A one-dimensional mixture of three Bose gases with contact repulsion

Spinless particles fill an infinite line, with ħ = 1, total density 1 and pair potentials λc δ(x − x′). We bound the ground-state energy per particle, E, at λ = 0.02, 0.1, 1 and 10.

Species | Density | Mass | c with A | c with B | c with C
A (boson) | 0.5 | 1 | 6 | 5 | 6
B (boson) | 0.2 | 1 | 5 | 5 | 4
C (boson) | 0.3 | 1 | 6 | 4 | 4

Bounds on E and e(γ) are rounded outwards (lower ones down, upper ones up). Gaps come from the printed numbers.

A Lieb–Liniger gas of density n, inverse mass μ and coupling g has the energy density μn³e(γ)/2, with γ = g/(μn). Here e rises from γ at weak coupling to π²/3, and is enclosed from its integral equation, at the unrounded γ. The lowest state of any symmetry is bosonic, so this is a lower bound for any set of species that share μ and g. Split H into such pieces, where the μ's of those that hold a species add to at most its 1/mass, and the g's of those that hold a pair to at most its λc. The pieces' energies add to a lower bound.

λ | Piece | n | μ | g | γ | e(γ) ≥ | Energy
0.02 | ABC | 1 | 0.78 | 0.08 | 0.103 | 0.08930 | 0.034827
0.02 | AB | 0.7 | 0.14 | 0.02 | 0.204 | 0.1676 | 0.004024
0.02 | A | 0.5 | 0.08 | 0.02 | 0.500 | 0.3659 | 0.001830
So E ≥ 0.04068. Unused coupling: AC 0.04.
0.1 | ABC | 1 | 0.79 | 0.4 | 0.506 | 0.3698 | 0.14607
0.1 | AB | 0.7 | 0.13 | 0.1 | 1.10 | 0.6866 | 0.01531
0.1 | A | 0.5 | 0.08 | 0.1 | 2.50 | 1.211 | 0.00606
So E ≥ 0.1674. Unused coupling: AC 0.2.
1 | ABC | 1 | 0.94 | 4 | 4.26 | 1.635 | 0.7685
1 | AB | 0.7 | 0.06 | 1 | 23.8 | 2.803 | 0.0288
So E ≥ 0.797. Unused coupling: AA 1, AC 2.
10 | ABC | 1 | 1 | 40 | 40.0 | 2.9848 | 1.49240
So E ≥ 1.4924. Unused coupling: AA 20, AB 10, AC 20, BB 10.

From above, a group of species shares one Lieb–Liniger wavefunction, with μ averaged over its particles and g over its pairs. Groups that overlap are independent, and add the mean field λc n n′ for each two of their species. Separate domains divide the line; n is then the density inside one, and its energy is weighted by its share.

λ | Group | Domain (share) | n | μ | g | γ | e(γ) ≤ | Energy
0.02 | AB | 1 (0.73) | 70/73 | 1 | 27/245 | 0.115 | 0.09925 | 0.031941
0.02 | C | 2 (0.27) | 10/9 | 1 | 0.08 | 0.0720 | 0.06414 | 0.011878
So E ≤ 0.04382.
0.1 | A | 1 (0.54) | 25/27 | 1 | 0.6 | 0.648 | 0.4535 | 0.09720
0.1 | BC | 2 (0.46) | 25/23 | 1 | 0.416 | 0.383 | 0.2917 | 0.08616
So E ≤ 0.1834.
1 | A | 1 (0.52) | 25/26 | 1 | 6 | 6.24 | 1.951 | 0.4510
1 | BC | 2 (0.48) | 25/24 | 1 | 4.16 | 3.99 | 1.584 | 0.4297
So E ≤ 0.881.
10 | A | 1 (0.5) | 1 | 1 | 60 | 60.0 | 3.0814 | 0.77035
10 | BC | 2 (0.5) | 1 | 1 | 41.6 | 41.6 | 2.9958 | 0.74895
So E ≤ 1.5193.

Method | λ = 0.02 | λ = 0.1 | λ = 1 | λ = 10
E ≥, pieces of one species (0.02 s per λ) | 0.01645 | 0.0613 | 0.197 | 0.2549
E ≥, pieces of up to two species (0.06 s) | 0.03107 | 0.1244 | 0.507 | 0.7917
E ≥, pieces of up to three species (0.06 s) | 0.04068 | 0.1674 | 0.797 | 1.4924
E ≤, all independent | 0.04926 | 0.2254 | 1.838 | 16.6550
E ≤, one group | 0.04637 | 0.1934 | 0.912 | 1.5286
E ≤, all apart | 0.04486 | 0.1873 | 0.891 | 1.5223
E ≤, best grouping | 0.04382 | 0.1834 | 0.881 | 1.5193
best gap/upper bound | 7.2% | 8.7% | 9.5% | 1.8%